Densest packings on the A15 lattice that avoid given separations

The infinite A15 lattice has sites (0,0,0), (2,2,2) of type A and (0,2,−1), (2,−1,0), (2,1,0), (0,2,1), (−1,0,2), (1,0,2) of type B, repeated with periods (4,0,0), (0,4,0) and (0,0,4), with metric R² = x² + y² + z². Each site has an occupation n = 0 or 1. Pairs fall into symmetry classes, and no two particles may form a pair of an excluded class.

class | R² | example | pairs per site
1 | 4 | (2,−1,0) to (2,1,0), B–B | 3/4
4 | 12 | (0,0,0) to (2,2,2), A–A | 1
5 | 13 | (0,0,0) to (2,3,0), A–B | 3
7′ | 16 | (0,0,0) to (4,0,0), A–A | 3/4
7″ | 16 | (2,−3,0) to (2,1,0), B–B, a site at its midpoint | 3/4

Bound the greatest density θ of this hard-core gas, over all configurations, when the excluded classes are {4, 5}, {1, 4, 5}, {1, 4, 5, 7′} or {1, 4, 5, 7′, 7″}.

An inequality that holds in every state of a small cluster can be averaged over all the cluster's symmetry images. That makes it a linear constraint on θ = ⟨n⟩ in any configuration, periodic or not. Below, a, b, c, … are the values on a cluster's sites, in order, and brackets give the classes of their pairs. In terms of the densities on each type of site, θ = (θ_A + 3θ_B)/4.

Excluding {4, 5}.
On the pair a (0,0,0), b (2,3,0) [types AB; excluded], ⟨(1−a)(1−b)⟩ = 1 − θ_A − θ_B ≥ 0. Hence θ ≤ 3/4.
With vacancies on type A and particles on type B, θ = 3/4 is attained.

Excluding {1, 4, 5}.
On (2,−1,0), (2,1,0) [types BB; excluded], ⟨(1−a)(1−b)⟩ = 1 − 2θ_B ≥ 0. With the constraints so far, θ ≤ 1/2.
On the 8-site cluster a (2,−3,0), b (2,−1,0), c (0,0,0), d (4,0,0), e (2,1,0), f (2,3,0), g (2,−2,2), k (2,2,2) [types BBAABBAA], add these lines, whose means follow the arrows:
  g + k − 4(c + d) → −6θ_A
  −4(a + b + e + f) → −16θ_B
  ag + fk − (bg + ek) → 0, in a further class 2, with R² = 5
  4cd − 4gk → 0, in a further class 7′, with R² = 16
Over 33 allowed states the least sum is −8, so 4 − 3θ_A − 8θ_B ≥ 0. With the constraints so far, θ ≤ 3/8.
With particles only where x − y − z ≡ 1 mod 4 (8-site cell, space group R32), θ = 3/8 is attained.

Excluding {1, 4, 5, 7′}. The bound θ ≤ 3/8 still holds.
With the same packing, θ = 3/8 is attained.

Excluding {1, 4, 5, 7′, 7″}.
On (2,−1,0), (2,1,0), (2,3,0) [types BBB; all pairs excluded], only one particle fits, so 1 − 3θ_B ≥ 0. With the constraints so far, θ ≤ 13/36.
On a (2,2,−2), b (2,−1,0), c (0,0,0), d (4,0,0), e (2,1,0), f (2,3,0), g (2,2,2) [types ABAABBA], add:
  −(a + c + d + g) → −4θ_A
  e − (b + f) → −θ_B
  af + bc + bd + fg − (ae + ce + de + eg) → 0, in class 2
Over 16 allowed states the least sum is −1, so 1 − 4θ_A − θ_B ≥ 0. With the constraints so far, θ ≤ 7/24.
With particles only where x + y − z ≡ 1, 7, 10 mod 12 (24-site cell, space group P-3), θ = 7/24 is attained.

excluded classes | sites in the largest cluster that the bound uses | upper bound | packing's density | gap relative to that density
{4, 5} | 2 | 3/4 | 3/4 | 0
{1, 4, 5} | 8 | 3/8 | 3/8 | 0
{1, 4, 5, 7′} | 8 | 3/8 | 3/8 | 0
{1, 4, 5, 7′, 7″} | 7 | 7/24 | 7/24 | 0